Local energies for the Bose–Hubbard model on a graph of five sites and seven bonds

The bonds ⟨ij⟩ are 1–2, 1–3, 1–4, 2–3, 2–4, 3–4, 4–5. N bosons have H = −Σ t(bᵢ†bⱼ + bⱼ†bᵢ) + Σ U nᵢ(nᵢ − 1)/2. Enclose the lowest eigenvalue E₀ for
  (a) N = 3; t = 1; U = 8
  (b) N = 3; t = 1; U = −1

Bounds are rounded outwards (lower ones down, upper ones up). Percentages come from the rounded numbers as printed.

(a) Use the symmetric wavefunction ψ of the N positions, labelled by the sites' occupations. A hop from a site with n bosons then carries a factor n. No off-diagonal element is positive, so by Perron–Frobenius some ground state is nonnegative and has every symmetry. Up to the site permutations (1 2 3) and (1 2), the amplitudes (with their weights) are ψ₁ on 30000 (3), ψ₂ on 21000 (18), ψ₃ on 20010 (9), ψ₄ on 20001 (9), ψ₅ on 11100 (6), ψ₆ on 11010 (18), ψ₇ on 11001 (18), ψ₈ on 10020 (9), ψ₉ on 10011 (18), ψ₁₀ on 10002 (9), ψ₁₁ on 00030 (1), ψ₁₂ on 00021 (3), ψ₁₃ on 00012 (3), ψ₁₄ on 00003 (1). The weight w counts the configurations that share an amplitude, times N!/Π nᵢ!. H is symmetric for the squared norm Σ wψ², and ⟨H⟩ = Σ wψ(Hψ)/Σ wψ². On the amplitudes, H acts as
  (Hψ)₁ = 24ψ₁ − 6ψ₂ − 3ψ₃
  (Hψ)₂ = −ψ₁ + 5ψ₂ − ψ₃ − 2ψ₅ − 2ψ₆
  (Hψ)₃ = −ψ₁ − 2ψ₂ + 8ψ₃ − ψ₄ − 4ψ₆ − 2ψ₈
  (Hψ)₄ = −ψ₃ + 8ψ₄ − 4ψ₇ − 2ψ₉
  (Hψ)₅ = −6ψ₂ − 3ψ₆
  (Hψ)₆ = −2ψ₂ − 2ψ₃ − ψ₅ − 2ψ₆ − ψ₇ − 2ψ₈
  (Hψ)₇ = −2ψ₄ − ψ₆ − 2ψ₇ − 2ψ₉
  (Hψ)₈ = −2ψ₃ − 4ψ₆ + 6ψ₈ − 2ψ₉ − ψ₁₁
  (Hψ)₉ = −ψ₄ − 2ψ₇ − ψ₈ − 2ψ₉ − ψ₁₀ − ψ₁₂
  (Hψ)₁₀ = −2ψ₉ + 6ψ₁₀ − ψ₁₃
  (Hψ)₁₁ = −9ψ₈ + 24ψ₁₁ − 3ψ₁₂
  (Hψ)₁₂ = −6ψ₉ − ψ₁₁ + 8ψ₁₂ − 2ψ₁₃
  (Hψ)₁₃ = −3ψ₁₀ − 2ψ₁₂ + 8ψ₁₃ − ψ₁₄
  (Hψ)₁₄ = −3ψ₁₃ + 24ψ₁₄
The row sums are 15, −1, −2, 1, −9, −10, −7, −3, −8, 3, 12, −1, 2, 21, so E₀ ≥ −10 (Gershgorin).

For any positive ψ, the lowest level is a weighted average of the entry-by-entry ratios Hψ/ψ, as the overlap of ψ with that nonnegative ground state shows. So the least ratio is a lower bound (Barta), while ⟨H⟩ is an upper bound. ψ = (1, 2, 3, 2, 4, 5, 4, 3, 4, 1, 2, 2, 1, 1) gives Hψ = (3, −12, −9, −11, −27, −34, −25, −18, −24, −3, 15, −12, 0, 21), with ratios 3, −6, −3, −5.5, −6.75, −6.8, −6.25, −6, −6, −3, 7.5, −6, 0, 21. The least gives E₀ ≥ −34/5 = −6.8, and ⟨H⟩ = (9 − 432 − 243 − 198 − 648 − 3060 − 1800 − 486 − 1728 − 27 + 30 − 72 + 21)/(3 + 72 + 81 + 36 + 96 + 450 + 288 + 81 + 288 + 9 + 4 + 12 + 3 + 1) = −4317/712 ≤ −6.0632.

ψ = (3, 8, 9, 6, 18, 20, 13, 11, 12, 3, 4, 6, 2, 1) gives Hψ = (−3, −48, −55, −37, −108, −127, −82, −60, −76, −8, −21, −32, −6, 18), with ratios of about −1, −6, −6.11, −6.17, −6, −6.35, −6.31, −5.45, −6.33, −2.67, −5.25, −5.33, −3, 18. The least gives E₀ ≥ −6.35, and ⟨H⟩ = (−27 − 6912 − 4455 − 1998 − 11664 − 45720 − 19188 − 5940 − 16416 − 216 − 84 − 576 − 36 + 18)/(27 + 1152 + 729 + 324 + 1944 + 7200 + 3042 + 1089 + 2592 + 81 + 16 + 108 + 12 + 1) ≤ −6.1808.

Hence −6.35 ≤ E₀ ≤ −6.1808, a gap of 2.7% of the trial energy's depth below the best unsymmetrized configuration (at 0). Numerically (uncertified) E₀ ≈ −6.1951, so the lower bound has 92% of the slack.

(b) Now
  (Hψ)₁ = −3ψ₁ − 6ψ₂ − 3ψ₃
  (Hψ)₂ = −ψ₁ − 4ψ₂ − ψ₃ − 2ψ₅ − 2ψ₆
  (Hψ)₃ = −ψ₁ − 2ψ₂ − ψ₃ − ψ₄ − 4ψ₆ − 2ψ₈
  (Hψ)₄ = −ψ₃ − ψ₄ − 4ψ₇ − 2ψ₉
  (Hψ)₅ = −6ψ₂ − 3ψ₆
  (Hψ)₆ = −2ψ₂ − 2ψ₃ − ψ₅ − 2ψ₆ − ψ₇ − 2ψ₈
  (Hψ)₇ = −2ψ₄ − ψ₆ − 2ψ₇ − 2ψ₉
  (Hψ)₈ = −2ψ₃ − 4ψ₆ − 3ψ₈ − 2ψ₉ − ψ₁₁
  (Hψ)₉ = −ψ₄ − 2ψ₇ − ψ₈ − 2ψ₉ − ψ₁₀ − ψ₁₂
  (Hψ)₁₀ = −2ψ₉ − 3ψ₁₀ − ψ₁₃
  (Hψ)₁₁ = −9ψ₈ − 3ψ₁₁ − 3ψ₁₂
  (Hψ)₁₂ = −6ψ₉ − ψ₁₁ − ψ₁₂ − 2ψ₁₃
  (Hψ)₁₃ = −3ψ₁₀ − 2ψ₁₂ − ψ₁₃ − ψ₁₄
  (Hψ)₁₄ = −3ψ₁₃ − 3ψ₁₄
The row sums are −12, −10, −11, −8, −9, −10, −7, −12, −8, −6, −15, −10, −7, −6, so E₀ ≥ −15.

ψ = (4, 3, 4, 2, 3, 3, 2, 4, 2, 1, 6, 2, 1, 1) gives Hψ = (−42, −32, −36, −18, −27, −33, −15, −42, −17, −8, −60, −22, −9, −6), with ratios of about −10.5, −10.67, −9, −9, −9, −11, −7.5, −10.5, −8.5, −8, −10, −11, −9, −6. The least gives E₀ ≥ −11, and ⟨H⟩ = (−504 − 1728 − 1296 − 324 − 486 − 1782 − 540 − 1512 − 612 − 72 − 360 − 132 − 27 − 6)/(48 + 162 + 144 + 36 + 54 + 162 + 72 + 144 + 72 + 9 + 36 + 12 + 3 + 1) = −9381/955 ≤ −9.8230.

ψ = (13, 10, 11, 4, 9, 10, 4, 12, 4, 2, 17, 5, 2, 1) gives Hψ = (−132, −102, −112, −39, −90, −99, −34, −123, −39, −16, −174, −50, −19, −9), with ratios of about −10.15, −10.2, −10.18, −9.75, −10, −9.9, −8.5, −10.25, −9.75, −8, −10.24, −10, −9.5, −9. The least gives E₀ ≥ −41/4 = −10.25, and ⟨H⟩ = (−5148 − 18360 − 11088 − 1404 − 4860 − 17820 − 2448 − 13284 − 2808 − 288 − 2958 − 750 − 114 − 9)/(507 + 1800 + 1089 + 144 + 486 + 1800 + 288 + 1296 + 288 + 36 + 289 + 75 + 12 + 1) ≤ −10.0282.

Hence −10.25 ≤ E₀ ≤ −10.0282, a gap of 3.2% of the trial energy's depth below the best unsymmetrized configuration (at −3). Numerically E₀ ≈ −10.0541, so the lower bound has 88% of the slack.